Grand potential of free fermions on the hyperoctagon lattice at T = 1/4

The infinite hyperoctagon lattice has sites A, B, C and D in each cell (r₁,r₂,r₃). The bonds are A–B, A–C(1,0,0), A–D(0,0,−1), B–C, B–D, C–D(0,1,0) and their translates, where a bare letter means cell 0. Spinless fermions hop with the one-particle matrix h, whose elements are −1 on every bond, at zero chemical potential. With Boltzmann's constant 1, bound W = −T ln 2 − Ω, where Ω is the grand potential per site.

Bounds are rounded outwards (lower ones down, upper ones up), and the gaps between them come from the printed numbers.

Over h's eigenvalues ε, Ω = ⟨ε⟩/2 − T⟨ln 2cosh(ε/2T)⟩. So W is the mean of g(x) = (1/4) ln cosh(2√x) over the spectrum of x = h². As a sum of T ln(1 + x/ν²) over Matsubara frequencies ν, g has derivatives of alternating sign. The largest absolute row sum of h is 3, so x ≤ 9.

Summing the squares in a row of hᵏ gives the diagonal of h²ᵏ.
h²: 3×1² = 3; h⁴: 3² + 6×1² = 15; h⁶: 3×5² + 12×1² = 87; h⁸: 15² + 6×7² + 24×1² = 543.

For k = 0, 1, …, the moments mₖ = ⟨xᵏ⟩ begin 1, 3, 15, 87, 543, 3573, 24543, 174681. The means of (9 − x)xᵏ begin 6, 12, 48, 240, 1314, 7614.

A Gauss, Radau or Lobatto rule replaces the spectrum by a few weighted nodes with the same moments up to order K, fixing none, one or both ends of x's range as nodes. The others are the roots of a polynomial that is orthogonal under the weight which vanishes at those ends. The rule integrates a Hermite interpolant of g, whose remainder has one sign, so rules with a node at 0 give lower bounds and the others upper bounds.
K = 1: Lobatto gives (2/3) g(0) + (1/3) g(9), so W ≥ 0.442.
   Gauss gives g(3), so W ≤ 0.693.
K = 2: Radau gives (2/5) g(0) + (3/5) g(5), so W ≥ 0.566.
   Radau gives (6/7) g(2) + (1/7) g(9) ≈ 0.458 + 0.190, so W ≤ 0.648.
K = 3: Lobatto gives (1/3) g(0) + (3/5) g(4) + (1/15) g(9) ≈ 0 + 0.496 + 0.088, so W ≥ 0.584.
   Gauss, from the roots of x² − 7x + 6, gives (3/5) g(1) + (2/5) g(6) ≈ 0.199 + 0.421, so W ≤ 0.620.
K = 4: Radau, from the roots of x² − 9x + 16, gives (1/4) g(0) + 0.46595 g((9 − √17)/2) + 0.28405 g((9 + √17)/2) ≈ 0 + 0.2833 + 0.3146, so W ≥ 0.597.
   Radau, from the roots of x² − 6x + 4, gives 0.5271 g(3 − √5) + 0.4406 g(3 + √5) + (1/31) g(9) ≈ 0.143 + 0.428 + 0.043, so W ≤ 0.614.
K = 5: Lobatto, from the roots of 8x² − 59x + 76, gives (11/57) g(0) + 0.4158 g((59 − √1049)/16) + 0.36878 g((59 + √1049)/16) + (13/579) g(9) ≈ 0 + 0.19666 + 0.37678 + 0.02979, so W ≥ 0.6032.
   Gauss, from the roots of 4x³ − 49x² + 155x − 78, gives 0.4712 g(0.6178) + 0.3862 g(4.312) + 0.1426 g(7.321) ≈ 0.1085 + 0.3341 + 0.1682, so W ≤ 0.6108.
K = 6: Radau, from the roots of 26x³ − 358x² + 1363x − 1139, gives (158/1139) g(0) + 0.3966 g(1.159) + 0.3719 g(4.911) + 0.09274 g(7.700) ≈ 0 + 0.1461 + 0.3476 + 0.1126, so W ≥ 0.6063.
   Radau, from the roots of 44x³ − 460x² + 1231x − 542, gives 0.437056 g(0.545799) + 0.305134 g(3.5484) + 0.243052 g(6.3603) + (79/5353) g(9) ≈ 0.09125 + 0.23456 + 0.26437 + 0.01958, so W ≤ 0.6098.

Gaps are relative to the last row's midpoint, W ≈ 0.608, and some odd K are skipped.
K | W ≥ | W ≤ | gap/W
6 | 0.6063 | 0.6098 | 0.58%
7 | 0.6070 | 0.6090 | 0.33%
8 | 0.60749 | 0.60846 | 0.16%
10 | 0.60778 | 0.60806 | 0.046%
12 | 0.607885 | 0.607968 | 0.014%
14 | 0.607913 | 0.607939 | 0.0043%
These rules and 14 exact moments took 0.4 s. The high-temperature series begins 3/2 − 5 + 464/15 − 24616/105 ≈ −207.0, with growing terms. Over a range of T, K = 8 gives:
T | W ≥ | W ≤
1 | 0.317648 | 0.317649
1/2 | 0.479965 | 0.479987
1/4 | 0.60749 | 0.60846
1/8 | 0.6830 | 0.6883
1/16 | 0.7219 | 0.7312

The derivatives of ½√x tanh(√x/2T) and of √x alternate too. At K = 14, the first gives the energy −0.75474 ≤ ⟨H − μN⟩ ≤ −0.75453 per site, hence for the entropy s = (⟨H − μN⟩ − Ω)/T, 0.10583 ≤ s ≤ 0.10679. The second gives −0.7715 ≤ Ω ≤ −0.7666 at T = 0.